A stack of four layers of electrons and holes

Fermions with the Coulomb interaction fill parallel planes, each with density 1/(πr_s²) and a neutralizing background in that plane, with no tunnelling. In Hartree units, we bound the ground-state energy per particle, ε, for d = 6, 20 and 40.

Layer | Height z | Charge | r_s | Flavours | Principal masses
1 | 0 | −1 | 15 | 1 | 2, 8
2 | d | 1 | 20 | 2 | 0.5, 1
3 | 2d | 1 | 30 | 2 | 1
4 | 4d | −1 | 15 | 4 | 1

Bounds on ε are rounded outwards (lower ones down, upper ones up). Gaps and the trial's gain come from the printed numbers.

A layer with ν flavours has kinetic energy at least t = 1/(ν m r_s²), and its Fermi sea has the exchange energy −8/(3π√ν r_s), with m the masses' geometric mean and exchange reduced by the ellipse. From above, each layer is independently a sea, a polarized sea or a crystal (a polarized determinant of Gaussians on a triangular lattice). Let x be its share of the particles.

Layer | Share x | t | Exchange | Best state | Kinetic | Potential
1 | 16/45 | 0.00111 | −0.0549 | crystal | 0.00455 | −0.06939
2 | 9/45 | 0.00177 | −0.0298 | crystal | 0.00649 | −0.04871
3 | 4/45 | 0.000556 | −0.0200 | crystal | 0.00308 | −0.03426
4 | 16/45 | 0.00111 | −0.0283 | crystal | 0.00890 | −0.06627
So Σxt = 0.00119 and ε ≤ −0.0546.

From below (Onsager, Lieb–Narnhofer), smear each charge of layer i, and its background, over a ball of radius Rᵢ, and let zᵢⱼ be the layers' distances. By Newton's theorem that can only lower repulsion, and leaves attraction alone if Rᵢ + Rⱼ ≤ zᵢⱼ. The smeared energy is positive, once the self-energies 3x/(5R) are added. A sheet's potential is −2πn|z|, so unsmearing the backgrounds costs xᵢ⟨|zᵢⱼ + h − h′| − zᵢⱼ⟩/r_s,j² for each ordered pair of layers, h and h′ being heights in their balls. Within a layer that's 18xR/(35r_s²). For hollow shells 3/5 and 18/35 become 1/2 and 2/3.

d = 6 | 1 | 2 | 3 | 4
R | 3.4 | 2.6 | 4.3 | 7.7
R/r_s | 0.23 | 0.13 | 0.14 | 0.51
self-energy | 0.06275 | 0.04615 | 0.01240 | 0.02771
own background | 0.00276 | 0.00067 | 0.00022 | 0.00626
Opposite charges about touch for 1–2 (3.4 + 2.6 ≤ 6) and 3–4 (4.3 + 7.7 ≤ 12). The overlap 2–3 costs less than 0.00001. So ε ≥ 0.00119 − 0.14901 − 0.00991 − 0.00001, which certifies −0.1578.

d = 20 | 1 | 2 | 3 | 4
R | 10.6 | 9.4 | 24 | 16
R/r_s | 0.71 | 0.47 | 0.80 | 1.1
self-energy | 0.02013 | 0.01277 | 0.00222 | 0.01333
own background | 0.00861 | 0.00242 | 0.00122 | 0.01300
Opposite charges about touch for 1–2 (10.6 + 9.4 ≤ 20) and 3–4 (24 + 16 ≤ 40). The overlap 2–3 (9.4 + 24 > 20) costs 0.00010. So ε ≥ 0.00119 − 0.04845 − 0.02525 − 0.00010, which certifies −0.0727.

d = 40 | 1 | 2 | 3 | 4
R | 16.2 | 21.5 | 31.4 | 16.2
R/r_s | 1.1 | 1.1 | 1.0 | 1.1
self-energy | 0.01317 | 0.00558 | 0.00170 | 0.01317
own background | 0.01317 | 0.00553 | 0.00159 | 0.01317
The overlap 2–3 (21.5 + 31.4 > 40) costs 0.00001. So ε ≥ 0.00119 − 0.03362 − 0.03346 − 0.00001, which certifies −0.0659.

ε ≥ | d = 6 | d = 20 | d = 40
equal shells | −0.1730 (R = 3) | −0.0739 (R = 10) | −0.0697 (R = 14.1)
unequal shells | −0.1358 | −0.0716 | −0.0686
unequal balls | −0.1578 | −0.0727 | −0.0659
best gap/0.0558, the trial's gain over Σxt | 146% | 30% | 20%